The magnetization curve of a spin-½ Heisenberg strip with three sites, one triangle and one square per cell

Each cell n ∈ ℤ has spins aₙ, bₙ and cₙ of length ½ (ħ = 1), and

H = H₀ − h Sᶻ_total, with H₀ = Σₙ [aₙ·bₙ + bₙ·cₙ + aₙ·cₙ + bₙ·aₙ₊₁ + cₙ·bₙ₊₁].

Bound M, the ground state's Sᶻ per cell, for h ≥ 0.

Bounds on energies, M and h are rounded outwards (lower ones down, upper ones up). Widths come from the printed bounds.

Let e(h) be the ground-state energy per cell. At h = 1.75, the translates of

K = 0.25 a₁·b₁ + 0.75 a₂·b₂ + 0.75 b₁·c₁ + 0.25 b₂·c₂ + 0.5 a₁·c₁ + 0.5 a₂·c₂ + b₁·a₂ + c₁·b₂ − 0.25 aᶻ₁ − 1.5 aᶻ₂ − 0.875 bᶻ₁ − 0.875 bᶻ₂ − 1.5 cᶻ₁ − 0.25 cᶻ₂

add up to H. The lowest sectors of K begin at −1.885 for total Sᶻ = −1 (15 states), −2.142 for 0 (20), −2.239 for 1 (15) and −2.164 for 2 (6). So e(1.75) ≥ −2.239.

Below, L ≤ e comes in the same way from clusters of up to ten spins, with the best added operator that cancels between translates. These are separate certificates, which are not printed, and L(1.75) = −2.1405 improves on the bound from K. A matrix-product state with ⟨H₀⟩ ≤ ε and magnetization m (both rounded safely) gives e ≤ U = ε − hm, rounded up. Reversing all spins shows that M ≥ 0 for h > 0. A ground state at h is a trial state at h′, so (h′ − h)M ≤ U(h) − L(h′), and the best h′ on each side gives the last column. A cluster certificate proves M = 1.5 for h > 3.001.

h | ε | m | U | L | proved M
0 | −1.4395 | 0 | −1.4395 | −1.491 | within ±0.20
0.25 | −1.4215 | 0.1245 | −1.4526 | −1.501 | 0 to 0.34
0.5 | −1.2621 | 0.5 | −1.5121 | −1.537 | 0.04 to 0.51
0.75 | −1.2621 | 0.5 | −1.6371 | −1.64011 | 0.40 to 0.51
1 | −1.2621 | 0.5 | −1.7621 | −1.7651 | 0.487 to 0.505
1.25 | −1.2621 | 0.5 | −1.8871 | −1.8901 | 0.493 to 0.507
1.5 | −1.2621 | 0.5 | −2.0121 | −2.0152 | 0.495 to 0.514
1.75 | −1.2621 | 0.5 | −2.1371 | −2.1405 | 0.49 to 0.66
2 | −0.8387 | 0.723 | −2.2847 | −2.301 | 0.57 to 0.88
2.25 | −0.5868 | 0.8419 | −2.481 | −2.504 | 0.72 to 0.98
2.5 | −0.3371 | 0.947 | −2.7046 | −2.724 | 0.80 to 1.05
2.75 | −0.0111 | 1.0709 | −2.956 | −2.967 | 0.92 to 1.18
3 | 1.25001 | 1.5 | −3.24999 | −3.25001 | 1.13 to 1.5
3.25 | 1.25 | 1.5 | −3.625 | −3.625 | 1.5

The trial energy −1.2621 − 0.5h exceeds L(0.75) by at most 0.00301 and L(1.75) by at most 0.0034, so 0.5 − 0.00301/(h − 0.75) ≤ M ≤ 0.5 + 0.0034/(1.75 − h) in between. For 0.8125 ≤ h ≤ 1.4375, this keeps M within 0.451 to 0.511, where 1/2 is 1/3 of saturation. The trial state at h = 0.5 has, averaged over n, ⟨aᶻₙ⟩ = 0.370, ⟨bᶻₙ⟩ = −0.240, ⟨cᶻₙ⟩ = 0.370, ⟨aₙ·bₙ⟩ = −0.307, ⟨bₙ·cₙ⟩ = −0.307, ⟨aₙ·cₙ⟩ = 0.153, ⟨bₙ·aₙ₊₁⟩ = −0.400 and ⟨cₙ·bₙ₊₁⟩ = −0.400.

At h = 1.25, the rows 0.75 and 1.75 give (−1.64011 + 1.8871)/0.5 ≤ M ≤ (−1.8871 + 2.1405)/0.5. That interval depends on the cluster (a run of sites in the order a₁, b₁, c₁, a₂, …) as follows.

best of up to three clusters of each length, by the sum of both L | L(0.75) | L(1.75) | M(1.25) | width, as a part of saturation | time
c₁…a₃ | −1.798 | −2.361 | 0.17 to 0.95 | 52% | 0.06 s
b₁…a₃ | −1.725 | −2.197 | 0.32 to 0.62 | 20% | 0.09 s
a₁…a₃ | −1.669 | −2.157 | 0.43 to 0.54 | 7.3% | 0.1 s
c₁…a₄ | −1.652 | −2.152 | 0.470 to 0.530 | 4.0% | 0.4 s
b₁…a₄ | −1.652 | −2.152 | 0.470 to 0.530 | 4.0% | 1 s
first table (up to 10 spins) | −1.64011 | −2.1405 | 0.493 to 0.507 | 0.93% | 10 s

The rounded table can't prove an exactly flat plateau, but it limits how wide one can be. A state of magnetization M has ⟨H₀⟩ ≥ L + hM for every row of the first table. To be a ground state it must lie at or below every trial energy, which is possible only between the fields listed here for chosen values of M.

M | ⟨H₀⟩ ≥ | lowest h | highest h
0 | −1.491 | 0 | (−1.2621 + 1.491)/0.5 ≤ 0.46
1/2 | −1.2651 | (−1.2651 + 1.4215)/(0.5 − 0.1245) ≥ 0.41 | (−0.8387 + 1.2651)/(0.723 − 0.5) ≤ 1.92
1 | −0.217 | (−0.217 + 0.5868)/(1 − 0.8419) ≥ 2.33 | (−0.0111 + 0.217)/(1.0709 − 1) ≤ 2.91